Gap of a valence-bond solid of spins 5/2 and 2

An infinite chain repeats the sites A, B, C, of spins 5/2, 2, 5/2. H = Σhᵢ has P(7/2) + P(9/2) on AB, 3P(7/2) + 3P(9/2) on BC and 2P(3) + 2P(4) + 2P(5) on CA, where P(J) projects two neighbours on total spin J. Bound the bulk gap Δ.

All bounds are rounded outwards (lower ones down, upper ones up). The percentage width comes from the printed bounds, as does the percentage after “at least”, which is rounded down.

The ground state Ω has n = 2, 2, 3 spin-½ singlets on AB, BC, CA, which caps J at 5/2, 5/2, 2, and is unique by the AKLT argument. With x = Sᵢ·Sᵢ₊₁:
AB: J = 1/2, 3/2, 5/2, 7/2, 9/2 has x = −7, −11/2, −3, 1/2, 5, so h = −(x + 7)(2x + 11)(x + 3)(6x − 35)/10080
BC: J = 1/2, 3/2, 5/2, 7/2, 9/2 has x = −7, −11/2, −3, 1/2, 5, so h = −(x + 7)(2x + 11)(x + 3)(6x − 35)/3360
CA: J = 0, 1, 2, 3, 4, 5 has x = −35/4, −31/4, −23/4, −11/4, 5/4, 25/4, so h = (4x + 35)(4x + 31)(4x + 23)(48x² − 408x + 755)/6451200

Upper bounds. The single mode ΣuᵢSᵢᶻΩ is orthogonal to Ω. Sᵢᶻ raises a bond's total spin J by at most 1, so the bond costs K|uᵢ − uᵢ₊₁|², with K the product of the top J's probability, the mean squared matrix element and the first penalty. Correlations are ⟨SᵢᶻSⱼᶻ⟩ = (Sᵢ+1)(Sⱼ+1)/3 times −n/(n+2) for each bond between.
bond | J: probability | squared element | K | −n/(n+2)
AB | 1/2: 3/10, 3/2: 21/50, 5/2: 7/25 | 5/2 → 7/2: 6/7 | 6/25 | −1/2
BC | 1/2: 3/10, 3/2: 21/50, 5/2: 7/25 | 5/2 → 7/2: 6/7 | 18/25 | −1/2
CA | 0: 2/9, 1: 7/15, 2: 14/45 | 2 → 3: 27/20 | 21/25 | −3/5
For uᵢ = (−1)ⁱ a cell has energy 36/5 and squared norm 563/17, so Δ ≤ 612/2815. Multiplying uᵢ by 6, 5, −2 on A, B, C changes these to 1224/25 and 14512/51, so Δ ≤ 0.173. Optimizing a plane wave that alters Ω's matrix-product tensors on 1, 2, 3 sites (23, 117, 602 parameters, 2 s) gives Δ ≤ 0.172, 0.134, 0.127 at a phase per cell of π. On 2 sites, waves with Sᶻ = 0, 1, 2 give 0.134, 0.134, 0.364.

On three sites the penalized spins of the two bonds overlap by 6j symbols. The lowest sectors of h₁ + h₂ with several states in which both bonds can be penalized:
sites | total spin | bond spins | overlaps | least nonzero level
ABC | 2 | 7/2,9/2 × 7/2,9/2 | [[17/45,2√5/63], [2√5/63,1/126]] | 0.7923
ABC | 3 | 7/2,9/2 × 7/2,9/2 | [[38/63,4√11/63], [4√11/63,5/126]] | 9604E⁴ − 76832E³ + 198205E² − 178164E + 47223 = 0, E = 0.4639
ABC | 4 | 7/2,9/2 × 7/2,9/2 | [[2/3,4√5/21], [4√5/21,5/42]] | 9604E⁴ − 76832E³ + 187621E² − 135828E + 16335 = 0, E = 0.1491
ABC | 5 | 7/2,9/2 × 7/2,9/2 | [[23/63,2√455/63], [2√455/63,5/18]] | (E − 4)(196E² − 784E + 513) = 0, E = (28 − √271)/14
BCA | 1 | 7/2 × 3 | [[√70/35]] | 35E² − 175E + 198 = 0, E = 1.730
BCA | 2 | 7/2,9/2 × 3,4 | [[22√7/105,8√5/105], [√35/42,1/42]] | 8575E⁴ − 85750E³ + 298921E² − 422730E + 198612 = 0, E = 0.9545
BCA | 3 | 7/2,9/2 × 3,4,5 | [[29√210/630,13√2/42,√33/63], [√2310/126,√22/42,√3/126]] | (E − 2)(24010E⁴ − 240100E³ + 772681E² − 862155E + 178200) = 0, E = 0.2643
BCA | 4 | 7/2,9/2 × 3,4,5 | [[√154/42,3√10/14,√35/21], [√770/42,3√2/14,√7/42]] | (E − 2)(E − 5)(98E² − 490E + 495) = 0, E = (35 − √235)/14
CAB | 1 | 3 × 7/2 | [[√70/35]] | 35E² − 105E + 66 = 0, E = 0.8964
CAB | 2 | 3,4 × 7/2,9/2 | [[22√7/105,√35/42], [8√5/105,1/42]] | 8575E⁴ − 51450E³ + 105357E² − 84546E + 22068 = 0, E = 0.5188
CAB | 3 | 3,4,5 × 7/2,9/2 | [[29√210/630,√2310/126], [13√2/42,√22/42], [√33/63,√3/126]] | (E − 2)(24010E⁴ − 144060E³ + 273567E² − 172431E + 19800) = 0, E = 0.1462
CAB | 4 | 3,4,5 × 7/2,9/2 | [[√154/42,√770/42], [3√10/14,3√2/14], [√35/21,√7/42]] | (E − 2)(E − 3)(98E² − 294E + 165) = 0, E = (21 − √111)/14
Over all sectors, listed or not, the nonzero levels are at least 0.1491 on ABC; 0.2642 on BCA; 0.1461 on CAB. As H² ≥ Σ(hᵢ + hᵢ₊₁)² − Σhᵢ², and h² is at most its largest weight times h, H² ≥ γH holds with γ, set by BC, equal to 0.1491 + 0.2642 − 3, which is not positive.

Lower bounds. Let εₘ be the least nonzero level of m consecutive terms with open ends. Terms more than 1 apart commute, so their products are ≥ 0, and ‖h‖ ≤ 3. Squaring the block and adding its translates, as Knabe did, then gives Δ ≥ (mεₘ − 3)/(m − 1), which no length below makes positive. More flexibly, a semidefinite program makes Σᵢⱼhᵢhⱼ/(m − |i − j|) − γΣhᵢ/m + Y⊗1 − 1⊗Y ≥ 0 on the block, where Y acts on the excited states of m − 1 terms, within each total spin. Over all translates Y cancels and only distant products are missing, so H² ≥ γH and Δ ≥ γ.
m | largest matrix | εₘ ≥ | its total spin and sites | unknowns in Y | γ | seconds
2 | 5 | 0.1461 | 3, CAB | 7 | fails (≈ −1.4) | 0.05
3 | 22 | 0.1268 | 3/2, CABC | 139 | fails (≈ −0.11) | 0.2
4 | 105 | 0.1482 | 7/2, BCABC | 2958 | 0.0952 | 8
5 | 470 | 0.1468 | 2, CABCAB | – | not run | 2

What mattered at m = 4. Each version of that inequality is limited by a worst block state (uncertified), whose products at distance 0, 1, … add up to about the best γ, in units of its energy. With Y = 0 it has 21, 44, 29, 6% of its energy on successive terms, whereas Y forces equal shares, on average over where the block starts.
version | % of its energy in the leading parts of h | products by distance | γ
Y = 0 | CA(3): 36, AB(7/2): 26, BC(7/2): 23, CA(4): 8, the rest: 7 | 1.974, −2.546, 0.271, 0.003 | none
no products beyond distance 1 | AB(7/2): 30, CA(3): 27, BC(7/2): 24, CA(4): 8, the rest: 11 | 1.942, −2.342 | none
full | AB(7/2): 47, CA(3): 26, BC(7/2): 17, CA(4): 4, the rest: 6 | 1.6977, −1.8488, 0.2373, 0.0090 | 0.0952

So 0.0952 ≤ Δ ≤ 0.127, a width of 25% of the upper bound. The bound from the best explicit u above is too high by at least 36%.